Ising model on the chain: how to share the energy among clusters

The infinite chain has a site at every integer x, and R is the distance between two sites. Each site has a spin σ = ±1, and H = Σ J σᵢσⱼ, counting each pair once, with couplings labelled by symmetry class.

class | R² | example | pairs per site
1 | 1 | 0 to 1 | 1
2 | 4 | 0 to 2 | 1
3 | 9 | 0 to 3 | 1

Bound the ground-state energy per site, E₀, for (J₁, J₂, J₃) = (−4, 2, 1), (3, 1, −1) and (4, 4, −1).

With spatial averages C = ⟨σᵢσⱼ⟩, the energy per site is E = J₁C₁ + J₂C₂ + J₃C₃. If a cluster's energy ε averages to E over its symmetry images, then E₀ ≥ min ε. Equal shares divide each coefficient by the number of such terms in the cluster. Optimized shares, from a linear program, move weight between terms that are congruent under the lattice's symmetries. Consistent marginals also allow differences of congruent products that are not in H, which average to zero too. Every bound is checked exactly on all states. The clusters need not be nested, and a site's letter also stands for its value.

sites | cluster | terms in C₁, C₂, C₃ | states up to symmetry
4 | a at −1, b at 0, c at 1, d at 2 | 3, 2, 1 | 10
5 | a at −1, b at 0, c at 1, d at 2, e at 3 | 4, 3, 2 | 20
7 | a at −2, b at −1, c at 0, d at 1, e at 2, f at 3, g at 4 | 6, 5, 4 | 72
9 | a at −3, b at −2, c at −1, d at 0, e at 1, f at 2, g at 3, k at 4, l at 5 | 8, 7, 6 | 272
11 | a at −4, b at −3, c at −2, d at −1, e at 0, f at 1, g at 2, k at 3, l at 4, m at 5, o at 6 | 10, 9, 8 | 1056

The 4-site cluster can be checked by hand. The table below lists its states up to symmetry and a flip of all spins, with their sums of the terms in C₁, C₂, C₃, and their energies.
For (−4, 2, 1), equal shares for (C₁, C₂, C₃) are (−4/3, 1, 1), which gives ε₁ ≥ −13/3. Adding (1/3)(ab + cd) − (2/3)bc, which averages to 0, gives ε₁′ ≥ −3.
For (3, 1, −1), equal shares are (1, 1/2, −1), which gives ε₂ ≥ −3. Adding −(1/6)(ab + cd) + (1/3)bc, which averages to 0, gives ε₂′ ≥ −7/3.
For (4, 4, −1), equal shares are (4/3, 2, −1), which gives ε₃ ≥ −19/3. Adding −(7/12)(ab + cd) + (7/6)bc, which averages to 0, gives ε₃′ ≥ −4.

abcd | sums of its terms | 3ε₁ | ε₁′ | 2ε₂ | 3ε₂′ | 3ε₃ | 2ε₃′
++++ | 3, 2, 1 | −3 | −1 | 6 | 9 | 21 | 14
+++− | 1, 0, −1 | −7 | −3 | 4 | 7 | 7 | 7
++−+ | −1, 0, 1 | 7 | 3 | −4 | −7 | −7 | −7
++−− | 1, −2, −1 | −13 | −3 | 2 | 1 | −5 | −8
+−+− | −3, 2, −1 | 15 | 5 | −2 | −3 | 3 | 2
+−−+ | −1, −2, 1 | 1 | −1 | −6 | −7 | −19 | −8

For (−4, 2, 1), take σ = −1 only where x ≡ 0, 1, 2 mod 6 (6-site cell). Its moments (C₁, C₂, C₃) are (1/3, −1/3, −1), so E₀ ≤ −3. The table gives a lowest state of each cluster under equal shares, and its lower bounds. Gaps, in brackets, are relative to the ordering energy (a uniformly random configuration’s energy minus this one’s), 3. Consistent marginals gain nothing over optimized shares on these clusters.

sites | lowest state | equal | optimized
4 | ++−− | −13/3 (44%) | −3
5 | +++−− | −11/3 (22%) | −3
7 | ++−−−++ | −53/15 (18%) | −3
9 | +++−−−+++ | −23/7 (9.5%) | −3
11 | +++−−−+++−− | −49/15 (8.9%) | −3

So E₀ = −3. On 4 sites equal shares pick ++−−, which, averaged over the cluster's symmetries, gives ⟨bc⟩ = −1 but ⟨ab⟩ = 1, although these are congruent.

For (3, 1, −1), take σ = +1 only where x ≡ 0 mod 3 (3-site cell). Its moments are (−1/3, −1/3, 1), so E₀ ≤ −7/3. Gaps, in brackets, are relative to the ordering energy, 7/3. Consistent marginals gain nothing over optimized shares on these clusters.

sites | lowest state | equal | optimized
4 | +−−+ | −3 (29%) | −7/3
5 | +−++− | −17/6 (21%) | −7/3
7 | +−−+−−+ | −13/5 (11%) | −7/3
9 | +−++−++−+ | −37/14 (13%) | −7/3
11 | +−++−++−++− | −38/15 (8.6%) | −7/3

So E₀ = −7/3.

For (4, 4, −1), take σ = −1 only where x ≡ 0, 1 mod 4 (4-site cell). Its moments are (0, −1, 0), so E₀ ≤ −4. Gaps, in brackets, are relative to the ordering energy, 4. Consistent marginals gain nothing over optimized shares on these clusters.

sites | lowest state | equal | optimized
4 | +−−+ | −19/3 (58%) | −4
5 | +−++− | −13/3 (8.3%) | −4
7 | +−−+−−+ | −71/15 (18%) | −4
9 | +−−++−++− | −95/21 (13%) | −4
11 | +−−++−++−−+ | −397/90 (10%) | −4

So E₀ = −4.

The linear programs for the two largest clusters took 0.1 s on 9 sites and 1 s on 11 sites.